Bounds on the spread of a π₁ hole in divinylamine

Divinylamine, C₄H₇N, is the planar all-trans zigzag CH₂–CH–NH–CH–CH₂, numbered 1 to 5 in that order. Its chain bonds lie in the yz plane at ±30° to +y, with the even atoms towards +z, and all its angles are 120°. Its bonds, and their symmetric copies, are C1–C2 = 1.35, C2–N3 = 1.39, C–H = 1.09 and N–H = 1.01 Å. Ĥ is the Coulomb Hamiltonian of 6 π electrons (32 more are frozen) in 5 orbitals: π₁² π₂² π₃² of Hartree–Fock (RHF) in cc-pVDZ, and the 2 virtual π combinations closest to the STO-3G space. Its rounded integrals define a finite-basis problem, not the continuum one. Energies are in eV, with totals counted from E(RHF) = −209.957 Eh. The Fock levels are π₁ −14.80 (58% on N3), π₂ −10.28 (26% each on C1 and C5), π₃ −7.60, π₄ 7.46 (26% each on C2 and C4) and π₅ 9.31 (27% each on C2 and C4). Percentages are uncertified weights of orbitals on atoms and, below, of vectors in excitations i → a of the RHF determinant (only the largest are listed).

ψ is the lowest of 28 ¹A₁ states (in C₂v). An electron is suddenly removed from π₁. Bound the probability F(t) that the ion is left less than t above ψ, from k Lanczos steps on the normalized hole state. Their diagonal and off-diagonal elements a_k and b_k are fixed by its first 2k energy moments (ψ comes from an untimed, verified diagonalization). Bounds are rounded outwards. Widths are taken from the printed bounds; other table entries, intermediate steps and diagnostics use unrounded values.

The π₁ spin orbital has occupation 0.9935, and its hole spreads over 39 ²B₁ states with mean a₁ = 14.742, against Koopmans' 14.80. The variance, b₁² = 3.656², is 50% π₁ π₃ → π₅, 20% π₁ π₂ → π₄ and 13% π₃² → π₅. By Cantelli, F(11) ≤ 3.656²/(3.656² + 3.742²) ≈ 0.489 and F(23) ≥ 8.258²/(3.656² + 8.258²) ≈ 0.836.

With a₂ = 26.910 and b₂ = 8.214, the orthonormal polynomials at t = 17 are p₁ = 2.258/3.656 = 0.6176 and p₂ = (−9.910×0.6176 − 3.656)/8.214 = −1.1902. So a line at 17 can hold at most 1/(1 + 0.6176² + 1.1902²) ≈ 0.358. It does so when the Lanczos matrix is extended to 3×3 with the diagonal element 17 − 8.214×0.6176/(−1.1902) ≈ 21.3, which gives the rounded weights 0.6168 at 12.7, 0.3573 at 17 and 0.0259 at 33.3. By the Chebyshev–Markov–Stieltjes inequalities, its weight below t, without and with that line, encloses the true one: F(17) is in [0.616, 0.975]. No gap is needed.

The chain goes on with (a, b) = (28.2, 12.1), (33.2, 14.2), …, and 19 steps take 1 ms. The table bounds F(t), and its last row the most that any cell of a fine partition of the energy axis can hold:
t | k = 1 | k = 2 | k = 4 | k = 8 | k = 16 | k = 19
11 | [0, 0.489] | [0, 0.227] | [0, 0.131] | [0.003, 0.049] | [0.005, 0.006] | [0.005, 0.006]
13 | [0, 0.816] | [0, 0.737] | [0, 0.720] | [0.005, 0.648] | [0.591, 0.594] | [0.593, 0.594]
14 | [0, 0.961] | [0.003, 0.951] | [0.080, 0.904] | [0.275, 0.811] | [0.593, 0.594] | [0.593, 0.594]
15 | [0.004, 1] | [0.198, 0.966] | [0.338, 0.942] | [0.510, 0.888] | [0.593, 0.595] | [0.593, 0.594]
16 | [0.105, 1] | [0.452, 0.971] | [0.537, 0.957] | [0.634, 0.938] | [0.909, 0.917] | [0.915, 0.916]
17 | [0.276, 1] | [0.616, 0.975] | [0.663, 0.965] | [0.759, 0.946] | [0.914, 0.919] | [0.915, 0.916]
19 | [0.575, 1] | [0.773, 0.982] | [0.802, 0.974] | [0.890, 0.951] | [0.928, 0.931] | [0.929, 0.930]
23 | [0.836, 1] | [0.875, 0.995] | [0.907, 0.985] | [0.930, 0.969] | [0.951, 0.957] | [0.954, 0.957]
any one line | ≤ 1 | ≤ 0.95 | ≤ 0.86 | ≤ 0.72 | ≤ 0.59 | ≤ 0.59

Diagonalization (uncertified) finds the main lines 0.59 at 12.90 (54% π₁ hole), 0.32 at 15.60 (30% π₃² → π₅), 0.019 at 21.83 (36% π₂ π₃ → π₄) and 0.029 at 26.27 (50% π₁ π₃ → π₅). By k = 19, at least 41% of the π₁ hole is provably outside its strongest line.

For each hole, the same bounds on F at a window's two ends bound the weight in it:
hole | occupation | a₁ | b₁ | k | heaviest Ritz line | window | weight in it
π₁ | 0.993 | 14.74 | 3.66 | 19 | 0.588 at 12.90 | 11 to 15 | [0.588, 0.589]
π₂ | 0.971 | 10.83 | 2.15 | 18 | 0.832 at 9.97 | 8 to 12 | [0.831, 0.832]
π₃ | 0.973 | 8.07 | 3.02 | 19 | 0.943 at 7.40 | 5 to 9 | [0.943, 0.944]